Weighted cluster bounds for the attractive Hubbard model on a two-dimensional net with triangles, four-rings, pentagons and three sites per cell at n = 1

Spin-½ electrons move on an infinite two-dimensional lattice with sites A, B and C in each cell. Each cell's bonds, with the far end's cell offset in brackets, are of four types:
  α: A–B
  β: B–C, B–C(1,1)
  γ: A–B(1,0), B–A(0,1)
  δ: A–A(1,1)
Coordination numbers are 5 for A and B, and 2 for C.

  H = −Σ_bonds t T_ij + Σ_sites U d_i,

with T_ij = Σ_σ (c†_iσ c_jσ + h.c.), n_i = n_i↑ + n_i↓ and d_i = n_i↑ n_i↓. Here t = 1 and U = −1. There is n = 1 electron per site, and e is the ground-state energy per site. How well do clusters of 2 to 8 sites, and stars, bound e from below?

Bounds are rounded outwards (lower ones down, upper ones up), and levels are rounded down unless marked “about”. Unless stated otherwise, gaps and percentages come from the printed numbers.

Single bonds. Sharing each site's terms equally among its bonds writes H − μ Σ n_i, with μ = −0.5, as a sum of two-site operators h.
  α, 1 per cell (1 = A, 2 = B): h = −T_12 − 0.2(d_1 + d_2) + 0.1(n_1 + n_2). With N = 0 to 4 electrons the lowest levels are 0, −0.9, 0.1 − 0.1√401 ≥ −1.9025, −0.9 and 0.
  β, 2 per cell (1 = B, 2 = C): h = −T_12 − 0.2 d_1 − 0.5 d_2 + 0.1 n_1 + 0.25 n_2. The levels are 0, 0.175 − 0.025√1609 ≥ −0.8279, −1.8327, 0.175 − 0.025√1609 ≥ −0.8279 and 0.
  γ, 2 per cell (1 = A, 2 = B): the same h as α.
  δ, 1 per cell (1 = A, 2 = A): the same h as α.
A cell has ⟨Σ n_i⟩ = 3, so e ≥ [−1.9025 + 2 × (−1.8327) + 2 × (−1.9025) − 1.9025 − 0.5 × 3]/3 ≥ −4.2585.

Stars. Give each site its own terms, with μ = −0.5, and half of each of its bonds. Its neighbours then enter through a single orbital 2, with hopping ½√(Σt²).
  A: Σt² = 5 × 1², so h = −√1.25 T_12 − d_1 + 0.5 n_1, with lowest levels 0, 0.25 − 0.25√21 ≥ −0.8957, −2, 0.25 − 0.25√21 ≥ −0.8957 and 0 for N = 0 to 4.
  B: Σt² = 5 × 1², so h = −√1.25 T_12 − d_1 + 0.5 n_1, with lowest levels 0, 0.25 − 0.25√21 ≥ −0.8957, −2, 0.25 − 0.25√21 ≥ −0.8957 and 0 for N = 0 to 4.
  C: Σt² = 2 × 1², so h = −√0.5 T_12 − d_1 + 0.5 n_1, with lowest levels 0, −0.5, 0.25 − 0.25√33 ≥ −1.1862, −0.5 and 0 for N = 0 to 4.
So e ≥ [−2.0000 − 2.0000 − 1.1862 − 0.5 × 3]/3 ≥ −2.2288.

Upper bounds come from trial states. Uncorrelated sites, filled at random so as to minimize just the on-site terms, have energy −0.5. A Hartree–Fock state with no appreciable local spins and about equal densities on equivalent sites gives e ≤ −1.8855. Separate strips holding 11/12 of the bonds, in matrix-product states of bond dimension 50, give e ≤ −1.6888. A gap is the distance from a lower bound to −1.8855, relative to the energy −0.5 + 1.8855 = 1.3855 gained over the uncorrelated sites.

Anderson's clusters. Averaging a ground state over the lattice's symmetries keeps its energy and gives equivalent terms equal means. So if a cluster operator h has the same total coefficient, for each type of term, as one cell of H − μ Σ n_i, then 3e − 3μ = ⟨h⟩, which is at least the lowest level λ of h over all sectors of particle number and Sᶻ. Each bound has its own best μ, and a cluster's means refer to a mixture of the lowest states of h with the right density. Several clusters (I, II, …) may share h, and then their λ add. In equal sharing, each of them counts once for every symmetric copy that it has per cell. The table gives the lower bound on e when each total is shared equally, and when the shares are optimized. Sites are named by position, so B10 is site B of cell (1,0).
row | sites | shape | bonds | largest sector | equal weights | optimized | gap | seconds
(a) | A00 B10 A11; A00 B00 C00 | triangle; path | 2γ 1δ; 1α 1β | 9 | −3.1198 | −2.8894 | 72% | 0.1
(b) | A00 B10 C10 A11; A00 B00 B10 A11 | triangle, one dangling site; triangle, one dangling site | 1β 2γ 1δ; 1α 2γ 1δ | 36 | −3.0967 | −2.7646 | 63% | 0.3
(c) | A00 B10 C10 A11; A00 B00 B11 C11 | triangle, one dangling site; path | 1β 2γ 1δ; 1α 2β | 36 | −2.9665 | −2.7980 | 66% | 0.3
(d) | A00 A10 B10 C10 A11 | triangle, two dangling sites | 1α 1β 2γ 1δ | 100 | −2.6405 | −2.6223 | 53% | 0.1
(e) | A00 B00 A01 A11 B11 C11 | 4-ring, two 5-rings | 2α 2β 2γ 1δ | 400 | −2.4641 | −2.4255 | 39% | 0.4
(f) | A00 A10 B10 C10 A11 C21 | triangle, three dangling sites | 1α 2β 2γ 1δ | 400 | −2.3677 | −2.3525 | 34% | 0.4
(g) | A00 B10 A11 B11 B21 C21 A22 | two triangles, 4-ring, one dangling site | 1α 2β 4γ 2δ | 1225 | −2.4727 | −2.2707 | 28% | 2
(h) | A00 A10 B10 A11 A21 B21 C21 A22 | two triangles, 4-ring, two 5-rings | 2α 2β 4γ 3δ | 4900 | −2.3182 | −2.2155 | 24% | 10
(i) | B00 A01 A11 B11 C11 A12 B22 C22 | triangle, two 4-rings, one dangling site | 1α 4β 4γ 1δ | 4900 | −2.5458 | −2.2924 | 29% | 11
With equal weights (g) and (i) each lose to some smaller cluster. Optimized, (g) with 7 sites beats every equal-weight row. At equal size, optimized (f) beats (e) despite having fewer bonds.

Number the sites as listed, from 1. Row (a) has bonds γ 12 23, δ 13 in I and α 12, β 23 in II. Its optimized weights, at μ = 0.87, round to
  h on I = −2(T_12 + T_23)/2 − T_13 − 1.15(d_1 + d_3)/2 + 0.29 d_2 − 1.24(n_1 + n_3)/2 − 1.2 n_2.
  h on II = −T_12 − 2 T_23 + 0.15 d_1 − 1.29 d_2 − d_3 + 0.37 n_1 + 0.33 n_2 − 0.87 n_3.
With 0, 1, 2, … electrons the lowest levels are about 0.00, −2.84, −5.740, −5.740, −5.741, −5.741, −5.740 on I; 0.00, −2.49, −5.538, −5.538, −5.536, −3.88, −2.48 on II. The proved minima give e ≥ [−5.7409 − 5.5382 + 0.87 × 3]/3 = −2.8897. A separate certificate, not shown, has less rounded coefficients, and its own minima over all particle numbers give −2.8894.

Row (e) has bonds α 12 45, β 26 56, γ 23 35, δ 14. Its optimized weights, at μ = −0.77, round to
  h = −(T_12 + T_45)/2 − 2(T_26 + T_56)/2 − 2(T_23 + T_35)/2 − T_14 − 1.27(d_1 + d_4)/2 + 0.27 d_3 − (d_2 + d_5)/2 − d_6 + 1.3(n_1 + n_4)/2 − 0.53 n_3 + 0.77(n_2 + n_5)/2 + 0.77 n_6.
The levels are about 0.00, −1.94, −3.90, −4.27, −4.918, −4.84, −4.967, −4.86, −4.965, −3.47, −2.25, −0.25, 1.62. The proved minimum gives e ≥ [−4.9669 − 0.77 × 3]/3 ≥ −2.4257. A separate certificate with less rounded coefficients gives −2.4255.

Row (f) has bonds α 23, β 34 36, γ 13 35, δ 15. Its optimized weights, at μ = −0.51, round to
  h = −T_23 − 2(T_34 + T_36)/2 − 2(T_13 + T_35)/2 − T_15 − 1.17(d_1 + d_5)/2 + 0.17 d_2 − d_3 − (d_4 + d_6)/2 + 0.57(n_1 + n_5)/2 − 0.06 n_2 + 0.51 n_3 + 0.51(n_4 + n_6)/2.
The levels are about 0.00, −2.17, −4.56, −5.00, −5.525, −5.495, −5.527, −5.529, −5.521, −4.48, −3.75, −1.70, 0.06. The proved minimum gives e ≥ [−5.5293 − 0.51 × 3]/3 = −2.3531. A separate certificate with less rounded coefficients gives −2.3525.

Row (g) has bonds α 34, β 26 56, γ 12 23 35 57, δ 13 37. In its certificate, at μ = −0.5, h is the sum over rows of the coefficient times the average of the operators.
operators | equal share | mean at equal shares (uncertified) | optimized coefficient, rounded
T_ij on γ bonds, total −2:
  T_12, T_57 | 1/2 | 1.27 | −0.03
  T_23, T_35 | 1/2 | 0.36 | −1.97
d_i on A, total −1:
  d_1, d_7 | 2/3 | 0.26 | 0.02
  d_3 | 1/3 | 0.25 | −1.02
d_i on B, total −1:
  d_2, d_5 | 2/3 | 0.26 | −0.57
  d_4 | 1/3 | 0.29 | −0.43
n_i on A, total 0.5:
  n_1, n_7 | 2/3 | 0.91 | −0.01
  n_3 | 1/3 | 0.97 | 0.51
n_i on B, total 0.5:
  n_2, n_5 | 2/3 | 0.99 | 0.28
  n_4 | 1/3 | 1.01 | 0.22
The terms that leave no choice add −T_34 − 2(T_26 + T_56)/2 − (T_13 + T_37)/2 − d_6 + 0.5 n_6.
The levels are about 0.00, −1.88, −3.94, −4.53, −5.298, −5.305, −5.313, −5.310, −5.312, −5.306, −5.299, −4.53, −3.92, −1.87, 0.00. The proved minimum gives e ≥ [−5.3134 − 0.5 × 3]/3 ≥ −2.2712. A separate certificate with less rounded coefficients gives −2.2707. Equal weights let ⟨T_12⟩ exceed ⟨T_23⟩ by 0.91, and the optimum brings both to about 0.66.

Reweighting (g) gains 0.2020, or 34% of its gap at equal weights. By the unrounded bounds of separate runs, reweighting only T_ij gives 86% of that gain, only n_i gives 1% and only d_i gives under 1%. Reweighting all but T_ij gives 4%, all but n_i gives 89% and all but d_i gives 86%.

The gap 0.3852 of (g) splits among the terms of H by the difference of their uncertified means:
term | coefficient per site | mean in the bound | in the best trial state | part of the gap
T_ij on α bonds | −1/3 | 1.403 | 0.751 | 0.217
T_ij on β bonds | −2/3 | 1.242 | 1.004 | 0.159
T_ij on γ bonds | −2/3 | 0.659 | 0.611 | 0.032
T_ij on δ bonds | −1/3 | 0.747 | 0.921 | −0.058
d_i on A | −1/3 | 0.271 | 0.251 | 0.007
d_i on B | −1/3 | 0.306 | 0.303 | 0.001
d_i on C | −1/3 | 0.282 | 0.202 | 0.027

Result: −2.2155 ≤ e ≤ −1.8855, a gap of 24%. The lower bound comes from row (h), by a separate certificate that is not shown.